Order of two Bloch levels at Γ in a rectangular lattice with plane group p2mg

A particle in the infinite continuum has H = −∇² + V, with

V = −0.4 C₁ + 0.2 C₂
C₁ = cos y
C₂ = sin x sin 2y

The coordinates are the phases bᵢ·r of the cell's reciprocal basis, so ∇² = ∂x² + 0.5∂y², with energies in units of ħ²b₁²/2m. Reciprocal vectors G = (h, j) have integer entries, and |G|² = h² + 0.5j².

At Bloch vector k = (0, 0), sector A is even under (x, y) → (−x + π, y) and (x + π, −y). Sector B is even under (−x + π, y), and odd under (x + π, −y). Bound their lowest levels, E_A and E_B, and Δ = E_B − E_A.

Bounds are rounded outwards (lower ones down, upper ones up). Percentages and bounds on Δ come from the printed numbers.

Term by term V ≥ −(0.4×1 + 0.2×1) = −0.6, and subdividing the cell proves V ≥ v = −0.52.

Sector A has symmetrized waves of kinetic energy 0, 0.5, 1.5, …, of which six are needed.

function | kinetic energy t | mean square
f₁ = 1 | 0 | 1
f₂ = cos y | 0.5 | 1/2
f₃ = sin x sin y | 1.5 | 1/4
f₄ = cos 2y | 2 | 1/2
f₅ = sin x sin 2y | 3 | 1/4
f₆ = sin x sin 3y | 5.5 | 1/4

C₁f₁ = f₂
C₂f₁ = f₅
Vf₁ = −0.4 f₂ + 0.2 f₅
C₁f₂ = (1/2) f₁ + (1/2) f₄
C₂f₂ = (1/2) f₃ + (1/2) f₆
Vf₂ = −0.2 f₁ + 0.1 f₃ − 0.2 f₄ + 0.1 f₆

So f₁ has energy θ = 0, and squared couplings (after normalization) w₂ = 0.4²/2 = 0.08 and w₅ = 0.2²/4 = 0.01. Orthogonal to f₁ and f₂, H ≥ t + v ≥ 1.5 − 0.52 = 0.98. So E = −0.137 is a lower bound if the Schur complement of H − E on f₁ and f₂ is nonnegative. Each other function lowers that by at most the product of its couplings over t + v − E, which leaves [[a, b], [b, c]], with
a = 0.137 − 0.01/2.617 ≥ 0.1331
c = 0.3185 − 0.0025/1.117 − 0.02/1.617 − 0.0025/5.117 ≥ 0.3034
b = −0.2
As a > 0 and ac ≥ b², E_A ≥ −0.137. From above, f₁ + u f₂ has energy (−0.4 u + 0.25 u²)/(1 + 0.5 u²), and u = 0.64 gives E_A ≤ −0.127.

Sector B starts at t = 0.5, 1, 1.5, …, of which seven are needed.

function | t | mean square
g₁ = sin y | 0.5 | 1/2
g₂ = sin x | 1 | 1/2
g₃ = sin x cos y | 1.5 | 1/4
g₄ = sin 2y | 2 | 1/2
g₅ = sin 3y | 4.5 | 1/2
g₆ = sin x cos 3y | 5.5 | 1/4
g₇ = sin x cos 4y | 9 | 1/4

C₁g₁ = (1/2) g₄
C₂g₁ = (1/2) g₃ − (1/2) g₆
Vg₁ = 0.1 g₃ − 0.2 g₄ − 0.1 g₆
C₁g₄ = (1/2) g₁ + (1/2) g₅
C₂g₄ = (1/2) g₂ − (1/2) g₇
Vg₄ = −0.2 g₁ + 0.1 g₂ − 0.2 g₅ − 0.1 g₇

Here θ = 0.5, and w₃ = 0.1²/2 = 0.005, w₄ = 0.2² = 0.04 and w₆ = 0.1²/2 = 0.005. Keeping g₁ and g₄, with E = 0.4543 below 1 − 0.52:
a = 0.0457 − 0.005/0.5257 − 0.005/4.5257 ≥ 0.03508
c = 1.5457 − 0.01/0.0257 − 0.04/3.5257 − 0.005/8.0257 ≥ 1.14462
b = −0.2
As a > 0 and ac ≥ b², E_B ≥ 0.4543. From above, g₁ + u g₄ has energy (0.5 − 0.4 u + 2 u²)/(1 + u²), and u = 0.13 gives E_B ≤ 0.4738.

So far 0.5813 ≤ Δ ≤ 0.6108, which already puts A lower. Now let P project on a sector's n functions of least kinetic energy, listed above or not. Ritz's upper bound ignores the rest. Schur's lower bound keeps the couplings to them, but lowers V to −0.52 among them. Aronszajn's lowers W = V + 0.52 ≥ 0 to WP(PWP)⁻¹PW, and also bounds the second level, which Temple's inequality needs.

sector | n | Ritz (upper) | Schur | Aronszajn | Temple | (upper − best lower)/splitting | time
A | 1 | 0.00 | −0.30 | −0.23 | −0.26 | 38% | 4 ms
A | 3 | −0.1280 | −0.1360 | −0.1354 | −0.1512 | 1.2% | 3 ms
A | 8 | −0.13413 | −0.13439 | −0.13439 | −0.13590 | 0.043% | 4 ms
A | 19 | −0.13436753 | −0.13436755 | −0.13436755 | −0.13436771 | 3.3×10⁻⁶% | 5 ms
B | 1 | 0.500 | 0.450 | 0.454 | no bound | 7.7% | 4 ms
B | 3 | 0.495 | 0.451 | 0.456 | 0.367 | 6.5% | 4 ms
B | 7 | 0.4664 | 0.4652 | 0.4653 | 0.4543 | 0.18% | 4 ms
B | 16 | 0.46538618 | 0.46538600 | 0.46538600 | 0.46538088 | 3.0×10⁻⁵% | 4 ms

Hence 0.59975353 ≤ Δ ≤ 0.59975373, and A is lower. Among all the levels at this k (uncertified), E_A is band 1 and E_B is band 2.

First-order perturbation theory gives Δ = 0.5. Second order gives 0 − 0.08/0.5 − 0.01/3 ≈ −0.1633 for A, which is provably too low, by about 4.8% of |Δ|. For B it gives 0.5 − 0.005/1 − 0.04/1.5 − 0.005/5 ≈ 0.4673, which is provably too high, by about 0.32% of |Δ|.

Against E_B ≈ 0.465386, at n = 7 the Ritz value, 0.466341, is 0.000955 too high and the Schur bound, 0.465284, is 0.000102 too low. The omitted part of the state has mean kinetic energy 5.55 and mean potential −0.04 (uncertified), where the bound assumes −0.52. Giving every omitted function the least of their kinetic energies, 5.5, makes the Schur bound 0.465273, which multiplies its error by 1.1. Using the floor −0.6 instead makes the Schur bound 0.465265, which multiplies its error by 1.2.